Ising complete graph of five spins with a mode that reaches one spin

With Pauli matrices X, Y, Z, and no cut-off on the quanta, whose energy is the unit,
H = h + a†a + gV(a + a†), g = 0.8,
h = X₁ + X₂ + X₃ + X₄ + X₅ + 0.25(Z₁Z₂ + Z₁Z₃ + Z₁Z₄ + Z₁Z₅ + Z₂Z₃ + Z₂Z₄ + Z₂Z₅ + Z₃Z₄ + Z₃Z₅ + Z₄Z₅),
V = Z₃.
Enclose the lowest energy E.

Bounds are rounded outwards (lower ones down, upper ones up). Gaps come from the printed numbers.

h has the lowest level −5.114. With |A|² = A†A, dropping |a + gV|² leaves h − 0.64V² ≥ −5.754, where
V² = 1.
The bound ignores the commutators
C = [h, V] = −2iY₃,
D = [V, C] = −4X₃,
C†C = 4.

Eigenstates have ⟨[H, Va]⟩ = ⟨(C − V)a − gV²⟩ = 0. Adding cg times this and its adjoint turns the square into |a + g(1 − c)V − gcC|², and leaves h − g²[(1 + c²)V² − c(1 − c)D + c²C†C]. Its lowest level, a lower bound on E for any c, is at least −5.560 at c = 0.1, −5.506 at 0.15, −5.481 at 0.2, −5.484 at 0.25 and −5.516 at 0.3 (near the best of eleven values tried, 20 ms in all). For c = 0.2 the operator is
h − 0.6656V² + 0.1024D − 0.0256C†C = −0.768 + X₁ + X₂ + X₄ + X₅ + 0.5904X₃ + 0.25(Z₁Z₂ + Z₁Z₃ + Z₁Z₄ + Z₁Z₅ + Z₂Z₃ + Z₂Z₄ + Z₂Z₅ + Z₃Z₄ + Z₃Z₅ + Z₄Z₅).

The adiabatic bound works with the coordinate q = (a + a†)/2 instead. The zero-point energy of an oscillator of frequency κ gives a†a ≥ (1 − κ²)q² − (1 − κ)/2, and what is left can be minimized at each q. The lowest level of h + 1.6qV is concave in q, so it lies above its chords, and its slope is at most 1.6 in size. At q = 0, ±0.2, …, ±1 it is at least −5.114, −5.166, −5.308, −5.512, −5.754, −6.019. With κ = 0.45 the worst piece is −4.786 − 1.21q + 0.7975q² − 0.275, at q ≈ 0.759, so E ≥ −5.520. A finer and wider grid gives −5.518 at κ = 0.4, and a coherent state at q = 0.55 gives E ≤ −5.153.

Ritz gives −5.317 with 1 quantum, −5.359 with 2 and −5.37073 with 4. From below, E ≥ x if every 32×32 pivot Fₙ = h + n − x − (n + 1)g²VFₙ₊₁⁻¹V is positive, where a completed square shows Fₙ ≥ n/2 for large n. With that and Ritz at 16 quanta, E is in [−5.3709860, −5.3709859] (70 ms). Relative to the shift from h's level (≈ 0.257) the gaps are 149% (square), 43% (commutator) and 57% (adiabatic).

uncertified means | h | D
lowest level at c = 0 | −5.11 | 3.93
at c = 0.2 | −5.11 | 3.90
Ritz state, with ⟨a†a⟩ ≈ 0.17 | −4.93 | 3.20

As g varies, with the lower bounds on the left:
g | square | commutator (c) | adiabatic (κ) | E | coherent state
0.2 | −5.154 | −5.137 (0.2) | −5.136 (0.96) | [−5.128, −5.127] | −5.113
0.4 | −5.274 | −5.206 (0.2) | −5.205 (0.82) | [−5.171, −5.170] | −5.113
0.6 | −5.474 | −5.320 (0.2) | −5.323 (0.65) | [−5.248, −5.247] | −5.113
0.8 | −5.754 | −5.481 (0.2) | −5.518 (0.4) | [−5.371, −5.370] | −5.153
1.2 | −6.554 | −5.946 (0.2) | −6.205 (0.2) | [−5.853, −5.852] | −5.750
1.6 | −7.674 | −6.906 (0.1) | −7.274 (0.1) | [−6.818, −6.817] | −6.798